A particle in a polyiamond of 41 triangles

·· ·· ·· ·· ·· ▲A ·· ▲B ·· ··
·· ·· ▲C ▼D ▲E ▼F ▲G ▼H ·· ··
▼I ▲J ▼K ▲L ▼M ▲N ▼O ▲P ▼Q ▲R
▲S ▼T ▲U ▼V ▲W ▼X ▲Y ▼Z ▲a ▼b
▼c ▲d ▼e ▲f ▼g ▲h ▼i ▲j ·· ··
·· ▼k ▲l ▼m ·· ▼n ·· ▼o ·· ··

These equilateral triangles of side 1 are joined along their common edges. Bound the lowest eigenvalue λ₁ of the continuum −∇² with hard walls. Where is the particle?

Bounds are rounded outwards (lower ones down, upper ones up), and the tabulated levels μ are rounded down. Gaps come from the printed bounds.

The area is 41√3/4, so Faber–Krahn gives λ₁ ≥ 1.023. Along the three lattice directions, chord lengths ℓ are at most (6, 5, 5) in N and X; (5, 5, 5) in M; (6, 5, 4) in O and W. Each chord costs at least π²/ℓ², |∇ψ|² is 2/3 of the three squared derivatives' sum, and no triangle, listed or not, has a smaller Σ1/ℓ² than the first, so λ₁ ≥ (2π²/3)(1/36 + 1/25 + 1/25) ≥ 0.7091.

Crouzeix–Raviart functions are linear on each triangle and match only at edge midpoints. Their lowest level μ obeys μu = 16u − 4s, where s sums u over the other edges of an edge's two triangles. By Collatz–Wielandt, the largest s/u for any positive u on the 50 inner edges bounds μ from below:

edge | u | s | s/u ≤
AF | 25 | 47 + 43 = 90 | 3.600
BH | 9 | 30 | 3.334
CD | 21 | 38 + 37 = 75 | 3.572
CK | 38 | 21 + 48 + 71 = 140 | 3.685
DE | 37 | 21 + 47 + 70 = 138 | 3.730
EF | 47 | 25 + 37 + 70 + 43 = 175 | 3.724
EM | 70 | 37 + 47 + 86 + 89 = 259 | 3.700
FG | 43 | 25 + 47 + 30 + 58 = 160 | 3.721
GH | 30 | 9 + 43 + 58 = 110 | 3.667
GO | 58 | 43 + 30 + 81 + 60 = 214 | 3.690
IJ | 25 | 48 + 45 = 93 | 3.720
JK | 48 | 38 + 25 + 45 + 71 = 179 | 3.730
JT | 45 | 25 + 48 + 33 + 62 = 168 | 3.734
KL | 71 | 38 + 48 + 86 + 91 = 263 | 3.705
LM | 86 | 70 + 71 + 91 + 89 = 321 | 3.733
LV | 91 | 71 + 86 + 85 + 97 = 339 | 3.726
MN | 89 | 70 + 86 + 81 + 95 = 332 | 3.731
NO | 81 | 58 + 89 + 95 + 60 = 302 | 3.729
NX | 95 | 89 + 81 + 98 + 86 = 354 | 3.727
OP | 60 | 58 + 81 + 33 + 51 = 223 | 3.717
PQ | 33 | 60 + 51 + 11 = 122 | 3.697
PZ | 51 | 60 + 33 + 63 + 34 = 190 | 3.726
QR | 11 | 33 + 6 = 39 | 3.546
Rb | 6 | 11 + 11 = 22 | 3.667
ST | 33 | 45 + 15 + 62 = 122 | 3.697
Sc | 15 | 33 + 22 = 55 | 3.667
TU | 62 | 45 + 33 + 85 + 67 = 230 | 3.710
UV | 85 | 91 + 62 + 67 + 97 = 317 | 3.730
Ue | 67 | 62 + 85 + 45 + 58 = 250 | 3.732
VW | 97 | 91 + 85 + 98 + 87 = 361 | 3.722
WX | 98 | 95 + 97 + 87 + 86 = 365 | 3.725
Wg | 87 | 97 + 98 + 66 + 63 = 324 | 3.725
XY | 86 | 95 + 98 + 63 + 63 = 319 | 3.710
YZ | 63 | 51 + 86 + 63 + 34 = 234 | 3.715
Yi | 63 | 86 + 63 + 51 + 33 = 233 | 3.699
Za | 34 | 51 + 63 + 11 = 125 | 3.677
ab | 11 | 6 + 34 = 40 | 3.637
cd | 22 | 15 + 45 + 21 = 81 | 3.682
de | 45 | 67 + 22 + 21 + 58 = 168 | 3.734
dk | 21 | 22 + 45 + 10 = 77 | 3.667
ef | 58 | 67 + 45 + 66 + 37 = 215 | 3.707
fg | 66 | 87 + 58 + 37 + 63 = 245 | 3.713
fm | 37 | 58 + 66 + 13 = 137 | 3.703
gh | 63 | 87 + 66 + 51 + 31 = 235 | 3.731
hi | 51 | 63 + 63 + 31 + 33 = 190 | 3.726
hn | 31 | 63 + 51 = 114 | 3.678
ij | 33 | 63 + 51 + 9 = 123 | 3.728
jo | 9 | 33 | 3.667
kl | 10 | 21 + 13 = 34 | 3.400
lm | 13 | 37 + 10 = 47 | 3.616

So μ ≥ 16 − 4×56/15 = 16/15, from JT and de. Liu's bound 1/λ₁ ≤ 1/μ + (0.1893h)² allows for what such functions miss on triangles of side h. With h = 1 it gives λ₁ ≥ 1.027. From above, take a continuous piecewise linear ψ with these values on the lattice with h = 1/2, where dots lie on the wall:

                         ·       ·
                       ·   ·   ·   ·
             ·   ·   ·   2   ·   0   ·
           ·   4   6   6   5   2   ·
 ·   ·   ·   6  10  11  10   7   ·   ·   ·
   ·   3   7  12  15  15  12   7   3   1   ·
     ·   7  13  16  17  15  11   6   3   1   ·
   ·   5  11  15  17  16  12   7   3   1   ·
 ·   3   8  12  14  14  11   7   ·   ·   ·
   ·   4   8  10   9   8   6   2   ·
     ·   4   6   5   ·   2   ·   0   ·
       ·   2   2   ·   ·   ·   ·   ·
         ·   ·   ·       ·       ·

With Σψ² = 4889 and Σψψ′ = 13370 over neighbouring pairs, λ₁ ≤ 32(14667 − 13370)/(14667 + 13370) ≤ 1.481. On finer meshes, the same two methods give:

h | edges | μ | lower | upper | gap/upper | time
1/2 | 223 | 1.2628 | 1.248 | 1.468 | 15% | 20 ms
1/4 | 938 | 1.3169 | 1.313 | 1.397 | 6.0% | 20 ms
1/8 | 3844 | 1.3387 | 1.337 | 1.371 | 2.5% | 70 ms
1/16 | 15560 | 1.3477 | 1.347 | 1.361 | 1.0% | 0.8 s (also bounding λ₂ to λ₅)

Given λ₂ ≥ 2.91 from the last mesh, Lehmann–Goerisch with 3965 quartic functions narrows this to 1.354107 ≤ λ₁ ≤ 1.354165.

From the largest down, the probabilities in the best trial state, and in brackets those of the Crouzeix–Raviart eigenvector at h = 1 (both uncertified), are V 9.8% (8.2%), W 9.6% (8.8%), X 8.6% (8.5%), L 8.1% (6.8%), N 8.0% (7.6%), M 7.4% (6.6%), U 6.2% (5.1%), g 4.7% (5.2%), Y 3.9% (4.9%), e 3.9% (3.2%), O 3.5% (4.3%), K 3.1% (2.8%) and the other 29 together 23.2% (28.0%).